Ground-state bootstrap of two coupled Kerr oscillators with two-photon driving

Bosonic modes a and b have, with no cut-off on the number of quanta,
  H = a†²a² − a†a + 3(a†² + a²) + 2b†²b² − b†b + 0.25(a†b†a + a†ab) + 0.5(a†b + b†a).
Bound its lowest eigenvalue E₀ on both sides.

Bounds, including derived ones, are rounded outwards (lower ones down, upper ones up). Widths and growth factors come from the printed numbers.

Means are taken in a ground state, averaged over complex conjugation, so they are real. The equations of motion are
  [a, H] = 2a†a² + 0.25b†a + 0.25ab + 6a† − a + 0.5b
  [b, H] = 4b†b² + 0.25a†a + 0.5a − b
Stationarity, ⟨[O, H]⟩ = 0, gives
  O = a: 2⟨a†a²⟩ + 0.25⟨ab⟩ + 0.25⟨b†a⟩ + 5⟨a⟩ + 0.5⟨b⟩ = 0
  O = b: 4⟨b†b²⟩ + 0.25⟨a†a⟩ + 0.5⟨a⟩ − ⟨b⟩ = 0
  O = a²: 4⟨a†a³⟩ + 0.5⟨a²b⟩ + 0.5⟨b†a²⟩ + 12⟨a†a⟩ + ⟨ab⟩ + 6 = 0
  O = a†b: −2⟨a†b†a²⟩ + 4⟨b†²ab⟩ + 0.25⟨a†a²⟩ − 0.25⟨b†ab⟩ − 0.25⟨b†²a⟩ + 0.5⟨a†a⟩ − 6⟨ab⟩ − 0.5⟨b†b⟩ = 0
  O = ab: 2⟨a†a²b⟩ + 4⟨b†ab²⟩ + 0.25⟨a†a²⟩ + 0.25⟨ab²⟩ + 0.25⟨b†ab⟩ + 0.5⟨a²⟩ − 2⟨ab⟩ + 6⟨b†a⟩ + 0.5⟨b²⟩ + 0.25⟨a⟩ = 0
No operator lowers the ground energy, so ⟨O†[H, O]⟩ ≥ 0:
  O = a: −2⟨a†²a²⟩ − 0.5⟨a†ab⟩ − 6⟨a²⟩ + ⟨a†a⟩ − 0.5⟨b†a⟩ ≥ 0
  O = a†: 2⟨a†²a²⟩ + 0.5⟨a†ab⟩ + 6⟨a²⟩ + 3⟨a†a⟩ + 0.5⟨b†a⟩ + 0.5⟨b⟩ − 1 ≥ 0
  O = b: −4⟨b†²b²⟩ − 0.25⟨a†ab⟩ − 0.5⟨b†a⟩ + ⟨b†b⟩ ≥ 0
  O = b†: 4⟨b†²b²⟩ + 0.25⟨a†ab⟩ + 0.5⟨b†a⟩ + 7⟨b†b⟩ − 1 ≥ 0
  O = a†a: −12⟨a²⟩ − 0.5⟨b†a⟩ ≥ 0
  O = a†b: 2⟨a†²b†a²b⟩ − 4⟨a†b†²ab²⟩ − 0.25⟨a†²a²b⟩ + 0.5⟨a†b†ab²⟩ − 0.5⟨a†b†a²⟩ + 6⟨b†a²b⟩ + 4⟨a†b†ab⟩ + 0.5⟨b†²ab⟩ − 4⟨b†²b²⟩ − 0.5⟨a†ab⟩ + 0.5⟨b†b²⟩ − 0.5⟨b†a⟩ ≥ 0

By themselves, squares O†O with O above degree 2 add nothing, since their leading terms can't cancel. They count in the rows that impose both ⟨O†O⟩ ≥ 0 and ⟨O†[H, O]⟩ ≥ 0. The table has the least and greatest ⟨H⟩ that the constraints allow, for all O up to a degree, from exactly checked semidefinite duals. The width between them is relative to 0.670, the best upper bound's gain over the best coherent state, whose energy is about −14.174.

constraints | free moments | lower | upper | width | seconds
squares only | 37 | −14.981 | none | — | 0.04
both, degree 2 | 52 | −14.981 | −5.840 | 14 | 0.1
both, degree 3 | 121 | −14.897 | −14.688 | 0.31 | 2
both, degree 4 | 229 | −14.844169 | −14.8426 | 0.0023 | 23

A trial state with 30 oscillator states a mode gives E₀ ≤ −14.844130. With constraints left out at degree 3, each bound's distance from the opposite end of the best interval, [−14.844169, −14.844130], grows by the factor in brackets:

restriction | lower | upper
O above degree 2 only annihilates | −14.966 (×2.3) | −13.668 (×7.5)
O above degree 2 has at most one creation operator | −14.942 (×1.9) | −14.463 (×2.4)
no O above degree 2 mixes modes | −14.951 (×2.0) | −14.177 (×4.3)
⟨O†[H, O]⟩ ≥ 0 only to degree 2, stationarity kept | −14.908 (×1.2) | −14.567 (×1.8)
⟨O†O⟩ only to degree 2 | −14.976 (×2.5) | −11.861 (×19)

With ⟨H⟩ at most the trial state's energy, the constraints bound other means, beside uncertified values.

mean of | certified at degree 3 | an optimum with squares only
a†a | [3.764, 3.828] | 3.82
b†b | [0.973, 0.991] | 1.00
a†²a² | [13.58, 13.90] | 13.75
a† + a | [0.032, 0.074] | 0.056
a†² + a² | [−7.432, −7.340] | −7.40
a†b + b†a | [−2.394, −2.319] | −2.37
a†b† + ab | [2.221, 2.300] | 2.26
a†b†ab | [3.660, 3.759] | 3.80

The best coherent state, rounded to a = 1.9i and b = −0.6 − 0.6i, gives E₀ ≤ −14.144. The ratio ⟨a†²a²⟩/⟨a†a⟩² is in [0.926, 0.982], so the number distribution is narrower than Poisson's.